Heat-bath dynamics of the Blume–Capel chain

Each site of an infinite chain has a spin +, 0 or −. A configuration's weight has a factor 2 for each bond ++ or −−, 1/2 for each bond +− or −+ and 4 for each spin 0. At rate 1 each site is redrawn given all the others. Bound the generator's gap Δ in equilibrium.

All bounds are rounded outwards (lower ones down, upper ones up). The percentage width comes from the printed bounds, as does the percentage after “at least”, which is rounded down.

Minus the generator is H = Σhᵢ, with projectors hᵢ = 1 − (conditional average over site i). In each context, with a dot for that site, the odds of +:0:− are
16:16:1 in +·+
4:8:1 in +·0 0·+
1:4:1 in +·− 0·0 −·+
1:8:4 in 0·− −·0
1:16:16 in −·−

Path coupling gives Δ ≥ κ if a one-site difference between two copies always heals faster, by κ, than it spreads. The difference heals at rate 1, and spreads at the total variation by which it shifts a neighbour's law. When the site beyond is +, 0, −, that is:
difference | either side | worst total
+/0 | 76/429, 11/78, 11/78 | 152/429
+/− | 7/22, 3/13, 7/22 | 7/11
0/− | 11/78, 11/78, 76/429 | 152/429
So κ = 1 − 7/11 = 4/11.

On 2 free sites (in parentheses) between fixed ones, the slowest blocks of H are
+(++,+0,+−,0+,00,0−,−+,−0,−−)0 (and 3 more with this spectrum): [[1036,−528,−66,−416,0,0,−26,0,0], [−264,924,−66,0,−528,0,0,−66,0], [−264,−528,1507,0,0,−572,0,0,−143], [−416,0,0,1157,−572,−143,−26,0,0], [0,−264,0,−143,616,−143,0,−66,0], [0,0,−143,−143,−572,1001,0,0,−143], [−416,0,0,−416,0,0,1624,−528,−264], [0,−264,0,0,−528,0,−66,1122,−264], [0,0,−143,0,0,−572,−66,−528,1309]]/858, eigenvalues 0, 0.771, 0.954, 1.05, 1.23, …
0(++,+0,+−,0+,00,0−,−+,−0,−−)0: [[108,−48,−6,−48,0,0,−6,0,0], [−24,95,−6,0,−52,0,0,−13,0], [−24,−48,144,0,0,−48,0,0,−24], [−24,0,0,95,−52,−13,−6,0,0], [0,−13,0,−13,52,−13,0,−13,0], [0,0,−6,−13,−52,95,0,0,−24], [−24,0,0,−48,0,0,144,−48,−24], [0,−13,0,0,−52,0,−6,95,−24], [0,0,−6,0,0,−48,−6,−48,108]]/78, eigenvalues 0, 10/13, 37/39, 41/39, 16/13, …

A short certificate, checked exactly, is M = {h₁,h₂} + ΣᵢΣ_P aᵢ(P) Pᵢ ≥ 0, where h = ΣP, with one projector P for each context:
context | a₁, a₂ | 1 − Σa
+·+, +·−, −·+, −·− | 0.2, 0.27 | 0.53
+·0, 0·−, −·0 | 0.25, 0.22 | 0.53
0·+, 0·0 | 0.24, 0.23 | 0.53
The anticommutators have total weight 1 at distance 1, as in H², and farther terms commute and have products ≥ 0. So the translates of M add up to at most H² − 0.53H, and Δ ≥ 0.53.

The transfer matrix on +, 0, − is [[4,8,1], [2,8,2], [1,8,4]]/2. From (2x − 3)(2x² − 13x + 4) = 0 its top eigenvalue is (13 + √137)/4, with left vector (1, 3.676, 1) and right (1, 0.9190, 1). Unrounded, these give P(++) = 0.0602, P(+0) = 0.111, P(+−) = 0.0151, P(0+) = 0.111, P(00) = 0.407, P(0−) = 0.111, P(−+) = 0.0151, P(−0) = 0.111, P(−−) = 0.0602, which add up to 1 before rounding.

Upper bounds. A test function Σₓe^(ikx)uₓ gives Δ ≤ f/S, its Dirichlet form over its variance, per site. Below, [w] is 1 where the string w occurs and 0 elsewhere. For u = spin at k = 0, f sums probability × rate × |change|² over one direction of each move that contributes: +(0→+)+ 0.01950 × 16/33 × 1; +(0→+)0 0.07167 × 4/13 × 1; +(0→+)− 0.01950 × 1/6 × 1; +(−→+)+ 0.001219 × 16/33 × 4; +(−→+)0 0.008959 × 4/13 × 4; +(−→+)− 0.004874 × 1/6 × 4; +(−→0)+ 0.001219 × 16/33 × 1; +(−→0)0 0.008959 × 8/13 × 1; +(−→0)− 0.004874 × 2/3 × 1; 0(0→+)+ 0.07167 × 4/13 × 1; 0(0→+)0 0.2635 × 1/6 × 1; 0(0→+)− 0.07167 × 1/13 × 1; 0(−→+)+ 0.008959 × 4/13 × 4; 0(−→+)0 0.06587 × 1/6 × 4; 0(−→+)− 0.03584 × 1/13 × 4; 0(−→0)+ 0.008959 × 8/13 × 1; 0(−→0)0 0.06587 × 2/3 × 1; 0(−→0)− 0.03584 × 8/13 × 1; −(0→+)+ 0.01950 × 1/6 × 1; −(0→+)0 0.07167 × 1/13 × 1; −(0→+)− 0.01950 × 1/33 × 1; −(−→+)+ 0.004874 × 1/6 × 4; −(−→+)0 0.03584 × 1/13 × 4; −(−→+)− 0.01950 × 1/33 × 4; −(−→0)+ 0.004874 × 2/3 × 1; −(−→0)0 0.03584 × 8/13 × 1; −(−→0)− 0.01950 × 16/33 × 1. S is the Fourier sum of the covariances at all distances, and both come from unrounded values. The best few distinct bounds from each length of string, with k the best multiple of π/2 or π/3 for each u:
u | mean | covariance at distance 0, 1, … | k | S | f | Δ ≤
spin | 0 | 0.372, 0.0903, 0.0219 | 0 | 0.6104 | 0.3304 | 0.542
[+] | 0.186 | 0.151, 0.0256, 0.00564 | 0 | 0.217 | 0.140 | 0.646
[0] | 0.628 | 0.234, 0.0122, 0.000642 | 0 | 0.259 | 0.231 | 0.892
[+] − [0] | −0.442 | 0.619, 0.0501, 0.00693 | 0 | 0.7363 | 0.6028 | 0.819
[++] | 0.0602 | 0.0566, 0.0159, 0.00269 | 0 | 0.0953 | 0.0979 | 1.03
[00] | 0.407 | 0.241, 0.0980, 0.00514 | 0 | 0.448 | 0.462 | 1.04
[+++] | 0.0195 | 0.0191, 0.00593, 0.00166 | 0 | 0.0350 | 0.0504 | 1.44
[000] | 0.263 | 0.194, 0.101, 0.0411 | 0 | 0.483 | 0.574 | 1.19
Optimizing u on 2, 3, 4, 5 sites (6, 18, 54, 162 parameters, 0.2 s) gives Δ ≤ 0.541314, 0.541311, 0.541311, 0.541311 at k = 0.

Lower bounds. Let εₘ be the least nonzero level of m consecutive terms with the worst fixed boundary. Terms more than 1 apart commute, so their products are ≥ 0, and ‖h‖ ≤ 1. Squaring the block and adding its translates, as Knabe did, then gives Δ ≥ (mεₘ − 1)/(m − 1). More flexibly, a semidefinite program makes Σᵢⱼhᵢhⱼ/(m − |i − j|) − γΣhᵢ/m + Y⊗1 − 1⊗Y ≥ 0 on the block, where Y acts on the excited states of m − 1 terms, within each class of strings that they connect. Over all translates Y cancels and only distant products are missing, so H² ≥ γH and Δ ≥ γ.
m | largest matrix | εₘ ≥ | that boundary | Knabe | unknowns in Y | γ | seconds
2 | 9 | 10/13 | 0…0 | 7/13 | 27 | 0.5401 | 0.05
3 | 27 | 0.6746 | 0…0 | 0.5119 | 324 | 0.54104 | 0.2
4 | 81 | 0.6282 | 0…0 | 0.504 | 3159 | 0.541255 | 11
5 | 243 | 0.6023 | 0…0 | 0.502 | – | not run | 0.3

What mattered at m = 3. Each version of that inequality is limited by a worst block state (uncertified), whose products at distance 0, 1, … add up to about the best γ, in units of its energy. With Y = 0 it has 25, 50, 25% of its energy on successive terms, whereas Y forces equal shares.
version | % of its energy in the leading contexts | products by distance | γ
Y = 0 | 0·0: 53, +·0: 10, 0·+: 10, 0·−: 10, the rest: 17 | 1.000, −0.488, ≈0 | 0.5119
no products beyond distance 1 | 0·0: 40.0, +·0: 11.7, 0·+: 11.7, 0·−: 11.7, the rest: 24.9 | 1.000, −0.459 | 0.54104
full | 0·0: 40.0, +·0: 11.7, 0·+: 11.7, 0·−: 11.7, the rest: 24.9 | 1.000, −0.459, ≈0 | 0.54104

So 0.541255 ≤ Δ ≤ 0.541311, a width of 0.010% of the upper bound. The level ε₅ exceeds Δ by at least 11%.